A Delsarte–Yudin test of the axes through an eigenspace embedding of the point graph of a generalized quadrangle of order (3, 3) as a ground state of exp(−r²) on ℝP¹⁴

N = 40 undirected axes in ℝ¹⁵ act as classical particles. Two at an angle θ have the distance r = sin θ. The energy E sums exp(−r²) over all 780 pairs, and E₀ is its minimum. The candidate is the axes through the vertices of the point graph of a generalized quadrangle of order (3, 3), which is distance-regular with intersection array {12, 9; 1, 4}, projected on the eigenspace −4 of its adjacency matrix and normalized.

Bounds are rounded outwards (lower ones down, upper ones up). Unlike other decimals, differences from a bound (also as percentages) use its printed value.

A vertex has 12, 27 others at graph distances 1, 2. The eigenvalue equation for the inner products t_i at distance i reads 12t₁ = −4, 1 + 2t₁ + 9t₂ = −4t₁, so they are −1/3, 1/9. Their squares sum to 8/3 over all vertices, which confirms the dimension 40/(8/3) = 15. For axes these inner products are squared.

With t = cos²θ, a pair has f(t) = exp(t − 1). The zonal polynomials of ℝP¹⁴ are P₁ = (15t − 1)/14, P₂ = (323t² − 102t + 3)/224, P₃ = (3059t³ − 1995t² + 285t − 5)/1344, … Decimals are calculated from unrounded values, and then rounded.
t | partners n | f | P₁ | P₂ | P₃
1/81 | 27 | 0.3724493 | −11/189 | 367/45927 | −0.0013243
1/9 | 12 | 0.4111123 | 1/21 | −11/567 | 71/15309
So E/N = ½ Σ n f = 7.494739. The candidate's structure factors S_k = 1 + Σ n P_k are S₁ = 0, S₂ = 1672/1701, S₃ = 60224/59049, so it's a 1-design. Any configuration's S_k are sums of squares, and for h = Σ c_k P_k,
2E/N = 40c₀ − h(1) + Σ n (f − h) + Σ_(k≥1) c_k S_k.
A bound needs h ≤ f and c₁, c₂, … ≥ 0.

Interpolating f at its own 1/81, 1/81, 1/9, 1/9 gives Newton coefficients 0.3724493, 0.3724493, 0.1925099, 0.06523317, and h = 0.3947676 + 0.4043546 P₁ + 0.1568655 P₂ + 0.0286608 P₃. It proves E₀/N ≥ 7.40302, and misses the candidate by (c₂S₂ + c₃S₃)/2 ≈ 0.0917.

With S₁ = 0 the 39 partners have the mean t = 5/117, so Jensen's inequality suggests a tangent nearby. At t = 1/20, f = 0.386741 and f′ = 0.386741, so the tangent is h = 0.3931867 + 0.3609583 P₁. The slack f − h = (t − 1/20)² f⁽²⁾(ξ)/2 is nonnegative, like every derivative of f. Hence E₀/N ≥ (40c₀ − h(1))/2 ≈ (40 × 0.3931867 − 0.754145)/2, and
7.48666 ≤ E₀/N ≤ 7.49474.

These bounds differ by 0.00808, which is 4.0% of the 0.203 saved over random positions. Of the slack, 45.3% comes from t = 1/81 and 54.7% from t = 1/9. The candidate is not a ground state: numerical descent reaches a verified E/N ≤ 7.48773, which is below the candidate's E/N by 0.00701, or 87% of the gap. So 7.48666 ≤ E₀/N ≤ 7.48773.